Interpolating in the repulsion: masses 1.1, 1 and ∞ and charges −1, −1 and 1.2

In the 3D continuum (ħ = 1), three particles with masses 1.1, 1 and ∞ and charges −1, −1 and 1.2 have
H = 5p₁²/11 + p₂²/2 + 1/r₁₂ − 1.2/r₁₃ − 1.2/r₂₃.
E is the bottom of the spectrum, with particle 3 fixed.

Final and intermediate bounds are rounded outwards (lower ones down, upper ones up), with their coefficients rounded in the safe direction. Gaps come from the printed bounds.

1. Bazley's bound. Without 1/r₁₂ the ground state is exp(−1.32r₁₃ − 1.2r₂₃), at −0.792 − 0.72 = −1.512, and the next level is 0.54 higher. That alone gives E ≥ −1.512. The bare ground state has ⟨r₁₂⟩ = 3/2.64 + 3/2.4 − (3·1.32² + 7·1.32·1.2 + 3·1.2²)/(2·2.52³) ≤ 1.742, so by Cauchy–Schwarz 1/r₁₂ is at least 1/1.742 times its projector. That lifts this one state and leaves the next level where it is.
E ≥ −1.512 + min(1/1.742, 0.54) = −0.972. Let E(c) be the energy with c/r₁₂ as the repulsion. The same value −0.972 already bounds E(0.941), since 0.54·1.742 ≤ 0.941, so the rest of the repulsion has gone unused.

2. A coupling at which nothing binds. Below the threshold, the deeper atom's energy, E(c) would be an eigenvalue (HVZ theorem), with an eigenfunction ψ. Following Lieb, take the inner product of its equation with r₁₃ψ. The p₁² term is positive by Hardy's inequality, particle 2's atom minus E(c) is positive, and particle 1's attraction gives minus its coupling. Adding the same for r₂₃ψ, c⟨(r₁₃ + r₂₃)/r₁₂⟩ is less than the sum of the attractive couplings, and it is at least c by the triangle inequality. At c = 1.2 + 1.2 = 2.4 no eigenvalue can lie below the threshold, so E(2.4) = −0.792.

3. Chords. E(c) is an infimum of linear functions, so it lies above its chords. More is true: after the best dilation a state has √(−⟨H⟩) = (net attraction)/(2√(kinetic energy)), which is linear in c, so their supremum √(−E) is convex and lies below its chords.
On the chord from c = 0 to 2.4, E = E(1) gives the far end the weight 1/2.4 = 5/12:
E ≥ −(7/12)·1.512 − (5/12)·0.792 = −1.212,
E ≥ −((7/12)·√1.512 + (5/12)·√0.792)² ≥ −1.1840.
On the chord from c = 0.941 to 2.4, E = E(1) gives the far end the weight (1 − 0.941)/(2.4 − 0.941) = 59/1459:
E ≥ −(1400/1459)·0.972 − (59/1459)·0.792 ≥ −0.9648,
E ≥ −((1400/1459)·√0.972 + (59/1459)·√0.792)² ≥ −0.9644.

4. A trial state. Any state's mean energy bounds E from above. Put r₁₂ = x + y, r₁₃ = x + z, r₂₃ = y + z, with volume r₁₂r₁₃r₂₃ dx dy dz. For the weight exp(−αx − βy − γz), let Π = αβγ. In units of 1/Π³, the overlap (the integral of 1) is 2(α + β + γ)(αβ + αγ + βγ) − 4Π, and the integral of 1/r₁₂ is 2α²β² + (α + β + γ)Π. By parts, ψ = e^(−F) has ⟨p²⟩ = ⟨∇²F⟩/2. Between two exponentials with exponents a, b and a′, b′ at a particle, its p² gives (a + b)(a′ + b′) − (ab′ + a′b)(1 − cos θ), with θ the angle there, and the integral of 1 − cos θ₁ is 4α²(β + γ). Take ψ = φ + χ, with φ = exp(r₁₂ − 9r₁₃ − 4r₂₃) and χ = exp(r₁₂ − 5r₁₃ − 8r₂₃).
φ² has (α, β, γ) = (16, 6, 26), Π = 2496 and overlap 2·48·668 − 4·2496 = 54144. 1/r₁₂ gives 2·96² + 119808 = 138240, 1/r₁₃ gives 2·416² + 119808 = 465920 and 1/r₂₃ gives 2·156² + 119808 = 168480.
Then p₁² gives −138240 + 9·465920 = 4055040 and p₂² gives −138240 + 4·168480 = 535680. The kinetic energy is (5/11)·4055040 + (1/2)·535680 = 2111040 and the net attraction is −138240 + 1.2·465920 + 1.2·168480 = 623040.
φχ has (α, β, γ) = (12, 10, 26), Π = 3120 and overlap 2·48·692 − 4·3120 = 53952. 1/r₁₂ gives 2·120² + 149760 = 178560, 1/r₁₃ gives 2·312² + 149760 = 344448 and 1/r₂₃ gives 2·260² + 149760 = 284960. The three 1 − cos θ give 20736, 15200 and 59488.
Then p₁² gives 32·53952 + 14·20736 = 2016768 and p₂² gives 21·53952 + 12·15200 = 1315392. The kinetic energy is (5/11)·2016768 + (1/2)·1315392 = 17318496/11 and the net attraction is −178560 + 1.2·344448 + 1.2·284960 = 576729.6.
χ² has (α, β, γ) = (8, 14, 26), Π = 2912 and overlap 2·48·684 − 4·2912 = 54016. 1/r₁₂ gives 2·112² + 139776 = 164864, 1/r₁₃ gives 2·208² + 139776 = 226304 and 1/r₂₃ gives 2·364² + 139776 = 404768.
Then p₁² gives −164864 + 5·226304 = 966656 and p₂² gives −164864 + 8·404768 = 3073280. The kinetic energy is (5/11)·966656 + (1/2)·3073280 = 21736320/11 and the net attraction is −164864 + 1.2·226304 + 1.2·404768 = 592422.4.
Relative to φ², the other two have the weights 2·(4/5)³ = 1.024 and (6/7)³ = 216/343. The sums are about 143406.8 for the norm, 4967614 for the kinetic energy and 1586682 for the attraction.
Multiplying the exponents by λ gives ⟨H⟩ ≤ 34.641λ² − 11.064λ. At λ ≈ 0.1597, E ≤ −11.064²/(4·34.641) ≤ −0.8834.

Result: −0.9644 ≤ E ≤ −0.8834. Relative to the threshold's magnitude, 0.792, the gaps are 79.4% (no repulsion), 11.2% (Bazley), 41.5% (chord from 0), 38.0% (its square-root form), 10.3% (chord from 0.941) and 10.2% (square-root chord from 0.941). A large basis gives −0.8882 (uncertified), 0.0762 above the lower bound and 0.0048 below the upper. The last particle's binding energy is between 0.0914 and 0.1724.